Density-matrix bounds for NaBr as its bond stretches, (6e, 7o)

The bond length is set to r = 2.1, 2.5, 3, 3.6, 4.3, 5 and 6.3 Å. At each point H is the Coulomb Hamiltonian of 6 electrons in the 7 natural orbitals of a ¹A₁ CASSCF/cc-pVDZ solution, with 20 inner orbitals (11 a₁, 1 a₂, 4 b₁, 4 b₂) kept full. This finite model is defined by its integrals in double precision, and its lower bounds say nothing about the continuum.

Orbitals at 2.5 Å (C2v labels; outer means beyond the valence shells):
1 (b₁), 2 (b₂): Br 4pπ
3 (a₁): Br 4pσ
4 (b₁), 5 (b₂): outer Br dπ
6 (a₁): outer Br dσ
7 (a₁): outer Br dδ

E(r) is H's lowest singlet eigenvalue, in millihartree (mEh) from −2734.323 hartree. The correlation energy will mean its depth below the restricted Hartree–Fock solution of H that is reached from Φ, the closed-shell determinant of these orbitals with most weight in that state. How do the lower bounds hold up along this path, and do MP2 or coupled cluster fall below them?

Energy bounds are rounded outwards (lower ones down, upper ones up), and MP2, CCSD and CCSD(T) energies towards E. The bounds' gaps, and the percentages that follow, come from the printed numbers.

⟨H⟩ is linear in the one- and two-electron density matrices (the moments), so its minimum under conditions that every state obeys is a lower bound, here certified in interval arithmetic. The minimizing moments are called the optimum. With annihilators a, occupations n = a†a and their total N, ⟨B†B⟩ ≥ 0 for any linear combination B of monomials aa (D), a†a† (Q) or a†a (G). For aaa (T1) or a†aa (T2), the three-electron terms cancel in ⟨B†B + BB†⟩ ≥ 0. The moments are spin-invariant, and obey the sum rules ⟨X(N − 6)⟩ = ⟨XS_z⟩ = 0 for X = 1 or a†a.

Full CI gives the trial state Ψ (¹A₁), which is numerically exact, so the gaps below are the lower bounds' own slack.
r | natural occupations | weight of Φ | correlation energy | E ≤
2.1 Å | 1.98 1.98 1.98 0.02 0.02 0.01 0.01 | 0.97 | 56.1 | −19.398
2.5 Å | 1.98 1.98 1.98 0.02 0.02 0.01 0.01 | 0.97 | 55.8 | −55.726
3 Å | 1.98 1.98 1.98 0.02 0.01 0.01 0.01 | 0.97 | 55.3 | −42.297
3.6 Å | 1.98 1.98 1.98 0.02 0.01 0.01 0.01 | 0.97 | 54.3 | −11.755
4.3 Å | 1.98 1.98 1.98 0.01 0.01 0.01 0.01 | 0.97 | 53.5 | 19.483
5 Å | 1.98 1.98 1.98 0.01 0.01 0.01 0.01 | 0.97 | 53.5 | 42.593
6.3 Å | 1.98 1.98 1.98 0.01 0.01 0.01 0.01 | 0.97 | 54.2 | 69.505

Lower bounds, with each gap as a share of the correlation energy:
r | DQ | DQG | DQG+T1 | DQG+T1+T2
2.1 Å | −239 (391%) | −29.20 (17%) | −21.277 (3.3%) | −19.491 (0.17%)
2.5 Å | −275 (393%) | −65.64 (18%) | −57.622 (3.4%) | −55.818 (0.16%)
3 Å | −260 (394%) | −52.27 (18%) | −44.280 (3.6%) | −42.387 (0.16%)
3.6 Å | −223 (389%) | −21.51 (18%) | −13.77 (3.7%) | −11.838 (0.15%)
4.3 Å | −187 (386%) | 10.09 (18%) | 17.615 (3.5%) | 19.407 (0.14%)
5 Å | −163 (384%) | 33.37 (17%) | 40.803 (3.3%) | 42.519 (0.14%)
6.3 Å | −138 (383%) | 60.24 (17%) | 67.715 (3.3%) | 69.431 (0.14%)
mean seconds | 0.08 | 0.2 | 0.3 | 1.3

Next is the DQG optimum, uncertified. An eigenvalue is the least value of a condition's mean square over B with coefficients of norm 1 (– if above −10⁻⁵).
r | DQG gap | largest difference from Ψ's occupations | T1 eigenvalue | T2 eigenvalue | gap closed by T1
2.1 Å | 9.802 | 0.0048 | −0.0055 | −0.0099 | 81%
2.5 Å | 9.914 | 0.0049 | −0.0053 | −0.0096 | 81%
3 Å | 9.973 | 0.0050 | −0.0050 | −0.0093 | 80%
3.6 Å | 9.755 | 0.0047 | −0.0049 | −0.0089 | 79%
4.3 Å | 9.393 | 0.0043 | −0.0048 | −0.0087 | 80%
5 Å | 9.223 | 0.0041 | −0.0048 | −0.0087 | 81%
6.3 Å | 9.265 | 0.0041 | −0.0048 | −0.0088 | 81%

At 2.5 Å, Ψ has the leading weights |2220000⟩ 0.971, |1211010⟩ 0.0036, |2110110⟩ 0.0036 (digits are occupations of that point's natural orbitals, in order). The DQG optimum violates T1, for example on orbitals 1, 2 [Br 4pπ] and 7 [outer Br dδ]. For B = a₇↑a₂↑a₁↑ (braces are anticommutators), {B†, B} = n₁↑n₂↑n₇↑ + (1−n₁↑)(1−n₂↑)(1−n₇↑) = 1 − n₁↑ − n₂↑ − n₇↑ + n₁↑n₂↑ + n₁↑n₇↑ + n₂↑n₇↑ has the mean 0.001 in Ψ, but −0.002 in that optimum. Alone, this inequality gives E ≥ −65.21, closing 4.3% of the gap.

That optimum also violates T2, for example on orbitals 1 [Br 4pπ], 3 [Br 4pσ], 4 [outer Br dπ] and 7 [outer Br dδ]. Take B₁ = a†₇↓a₄↓a₁↑ and B₂ = a†₇↓a₇↑a₃↓.
rounded mean of | Ψ | DQG
{B₁†, B₁} = n₁↑n₄↓(1−n₇↓) + (1−n₁↑)(1−n₄↓)n₇↓ = n₇↓ + n₁↑n₄↓ − n₁↑n₇↓ − n₄↓n₇↓ | 0.0067 | 0.0072
{B₂†, B₂} = n₃↓n₇↑(1−n₇↓) + (1−n₃↓)(1−n₇↑)n₇↓ | 0.0026 | −0.0002
{B₁†, B₂} = [(1−n₇↓) + n₇↓]a†₁↑a†₄↓a₇↑a₃↓ = a†₁↑a†₄↓a₇↑a₃↓ | 0.0022 | 0.0035
The last column's −0.0002 for B₂ is already impossible, and the cross term makes it worse. For B = B₁ − 2B₂, ⟨B†B + BB†⟩ = 0.0072 − 4×0.0002 − 4×0.0035 = −0.0076, against 0.0083 in Ψ. Alone, this 2×2 block gives E ≥ −65.44, closing 2.0% of the gap.

At 3 Å, where the DQG gap is largest in mEh, Ψ has the leading weights |2220000⟩ 0.971, |1211100⟩ 0.0037, |2111010⟩ 0.0037. The DQG optimum violates T2, for example on orbitals 1 [Br 4pπ], 3 [Br 4pσ], 5 [outer Br dπ] and 7 [outer Br dδ]. Take B₁ = a†₇↓a₅↓a₁↑ and B₂ = a†₇↓a₇↑a₃↓.
rounded mean of | Ψ | DQG
{B₁†, B₁} = n₁↑n₅↓(1−n₇↓) + (1−n₁↑)(1−n₅↓)n₇↓ = n₇↓ + n₁↑n₅↓ − n₁↑n₇↓ − n₅↓n₇↓ | 0.0065 | 0.0074
{B₂†, B₂} = n₃↓n₇↑(1−n₇↓) + (1−n₃↓)(1−n₇↑)n₇↓ | 0.0025 | −0.0004
{B₁†, B₂} = [(1−n₇↓) + n₇↓]a†₁↑a†₅↓a₇↑a₃↓ = a†₁↑a†₅↓a₇↑a₃↓ | −0.0022 | −0.0035
The last column's −0.0004 for B₂ is already impossible, and the cross term makes it worse. For B = B₁ + 2B₂, ⟨B†B + BB†⟩ = 0.0074 − 4×0.0004 − 4×0.0035 = −0.0082, against 0.0077 in Ψ. Alone, this 2×2 block gives E ≥ −52.03, closing 2.4% of the gap.

At 6.3 Å, Ψ has the leading weights |2220000⟩ 0.974, |1211100⟩ 0.0032, |2111010⟩ 0.0032. The DQG optimum violates T1, for example on orbitals 1, 2 [Br 4pπ] and 7 [outer Br dδ]. For B = a₇↑a₂↑a₁↑, {B†, B} = n₁↑n₂↑n₇↑ + (1−n₁↑)(1−n₂↑)(1−n₇↑) = 1 − n₁↑ − n₂↑ − n₇↑ + n₁↑n₂↑ + n₁↑n₇↑ + n₂↑n₇↑ has the mean 0.0005 in Ψ, but −0.0017 in that optimum. Alone, this inequality, the better of two tried, gives E ≥ 60.58, closing 3.7% of the gap.

MP2, CCSD (iterated from the CISD amplitudes) and CCSD(T) are floating-point values for the same H, on the restricted Hartree–Fock solution that Φ relaxes to.
r | HOMO–LUMO gap (hartree) | MP2 | CCSD | CCSD(T)
2.1 Å | 1.05 | −11.3 | −19.299 | −19.317
2.5 Å | 1.05 | −47.8 | −55.623 | −55.642
3 Å | 1.02 | −34.6 | −42.195 | −42.212
3.6 Å | 1.01 | −4.3 | −11.661 | −11.676
4.3 Å | 1.09 | 26.8 | 19.563 | 19.551
5 Å | 1.16 | 49.9 | 42.661 | 42.656
6.3 Å | 1.19 | 76.9 | 69.569 | 69.568
All the values shown lie above the upper bounds, and so above E.

One point's lower bound and another's upper bound enclose E(6.3 Å) − E(2.5 Å), which the trial energies put at 125.231.
conditions | at least | at most | width over that
DQG | 60.24 − (−55.726) = 115.966 | 69.505 − (−65.64) = 135.145 | 15%
DQG+T1 | 67.715 − (−55.726) = 123.441 | 69.505 − (−57.622) = 127.127 | 2.9%
DQG+T1+T2 | 69.431 − (−55.726) = 125.157 | 69.505 − (−55.818) = 125.323 | 0.13%
DQG proves that 2.5 Å is the lowest of these points in this orbital space, whereas DQ cannot rule out 2.1 Å, 3 Å, 3.6 Å, 4.3 Å, 5 Å or 6.3 Å.